Extended Bose–Hubbard model on the square lattice at filling 1/3

Each site of the infinite square lattice holds any number of bosons, n = b†b. A site has 4 neighbours.
H = −Σ_⟨ij⟩ K_ij + 10 Σ_⟨ij⟩ n_i n_j + Σ u_i, with K_ij = b_i†b_j + h.c. and u = 15n(n − 1).
Bound e, the lowest energy per site at mean density ⟨n⟩ = 1/3.

Bounds and percentage ranges are rounded outwards (lower ends down, upper ends up). Gaps and other percentages come from the printed numbers.

Anderson's bound writes H as a sum of overlapping cluster Hamiltonians h, each at least its lowest level. A chemical potential handles the density: replacing u by v = u + 4n shifts e by 4/3. Each h conserves N = Σ n, so small N can be diagonalized (levels at or near the minimum are rounded down, to certified floors). For the tail of large N, h is bounded by a sum of one-site floors, since ±K_ij ≤ n_i + n_j, and n_i n_j ≥ 0.
A bond has h = −K₁₂ + 10n₁n₂ + ¼(v₁ + v₂). On |1, 1⟩, |2, 0⟩ (symmetrized) it is [12, −2; −2, 19/2]. For N = 0…2 the lowest levels are 0, −0.0001, 8.392. For whole n the floor is 3.75n² − 3.75n ≥ 0 on each end, so h ≥ 0 for all N. So e ≥ −4/3 + 2 × (−0.0001) ≥ −1.334.

For the star of bonds around a site, let h be 0.49u + 0.03n at the centre, plus the mean of 0.51u − 1.06n − 2K + 20n n_centre over its 4 neighbours. For N = 0…6 the lowest levels are 0, −1.1284, −0.812, −0.944, −1.127, 2.341, 5.899. For whole n the floor is 7.35n² − 9.32n ≥ 3n − 4.97 on the centre and 1.9125n² − 2.6775n ≥ 3n − 3.765 on each of 4 tips, so h ≥ 3N − 20.03, which is at least 0.97 from N = 7 on. The stars add up to H with u replaced by u − 1.03n, so e ≥ 103/300 − 1.1284 ≥ −0.786.

Trial states bound e from above. The best Gutzwiller product of one-site states that was found has probabilities P(0), P(1), … ≈ 0.339, 0.661, <0.001, … with |⟨b⟩| = 0.49 on 1 of 2 sites, and 0.994, 0.006, <0.001, … with |⟨b⟩| = 0.07 on 1 of 2 sites. From its unrounded amplitudes, on-site energy 0.002, neighbours' interaction 0.0734 and hopping −0.1449 give e ≤ −0.069. Products of clusters of 2 sites, holding 1/4 of the bonds, give −0.091. Those of 4 sites, holding 1/2 of the bonds, give −0.121.

In the table, a cluster's bonds first have equal weights within a class, each with its share of its ends. Then each u, n, K_ij and n_i n_j gets its own weight. The chemical potential is optimized for every entry. Sectors up to the listed N are certified one by one, on symmetric states, which hold the lowest level by Perron–Frobenius. A double star is a bond and every bond that touches it. 'With all neighbours' adds every adjacent site, and all bonds among them. An asterisk means that the tail's floor is reached, so a higher N could do better. Gaps from the reweighted bounds to −0.121 are relative to T = 0.248, the size of the hopping energy in the cluster product.
clusters | sites | N ≤ | states in the largest sector | e ≥ (equal) | e ≥ (reweighted) | gap | seconds
bonds | 2 | 24 | 13 | −1.334 | −1.334 | 489% | 0.09
4-rings | 4 | 5 | 10 | −0.797 | −0.797 | 273% | 0.04
stars | 5 | 6 | 27 | −0.994 | −0.785 | 268% | 0.09
two 4-rings on one bond | 6 | 8 | 343 | −0.735 | −0.596* | 192% | 0.6
double stars | 8 | 11 | 1425 | −0.695 | −0.603 | 194% | 1
bonds with all neighbours | 8 | 11 | 8334 | −0.614 | −0.500 | 153% | 2

Once averaged over the lattice's symmetries, a state has the same ⟨n⟩, ⟨u⟩ and ⟨K⟩ throughout each class, and reweighting exploits that. The optimum of the equally weighted bonds with all neighbours has these uncertified averages:
part | averages | its best share of the class's u or K
α: 2 sites of degree 4 | ⟨n⟩ = 0.19, ⟨u⟩ = 0.004 | 0.64
β: 2 sites of degree 1 | ⟨n⟩ = 0.56, ⟨u⟩ = 0.002 | 0.06
γ: 4 sites of degree 2 | ⟨n⟩ = 0.42, ⟨u⟩ = 0.003 | 0.30
1 bond α–α | ⟨K⟩ = 0.11 | 0.32
2 bonds α–β | ⟨K⟩ = 0.40 | 0.09
4 bonds α–γ | ⟨K⟩ = 0.23 | 0.55
2 bonds γ–γ | ⟨K⟩ = 0.69 | 0.04
After reweighting, ⟨u⟩ = 0.003 to 0.005 on sites and ⟨K⟩ = 0.32 on bonds. Leaving the weights of n, of u or of the bonds unoptimized gives −0.514, −0.501 or −0.583. With all weights free, also making equivalent sites agree on every P(n) up to n = 4 adds nothing visible. Thus −0.500 ≤ e ≤ −0.121, and the Gutzwiller bound is too high by 20% to 174% of T.

With the hopping scaled by s, using reweighted bonds with all neighbours:
s | e ≥ | Gutzwiller e ≤ | its largest |⟨b⟩|
1/4 | −0.102 | −0.004 | 0.47
1/2 | −0.218 | −0.016 | 0.48
3/4 | −0.350 | −0.038 | 0.48
5/4 | −0.671 | −0.111 | 0.50
3/2 | −0.863 | −0.165 | 0.51
2 | −1.288 | −0.320 | 0.54
As e is concave in s, the true hopping energy at s = 1 is at least (−1.288 + 0.121)/1 = −1.167 and at most (−0.121 + 0.102)/0.75 < −0.025.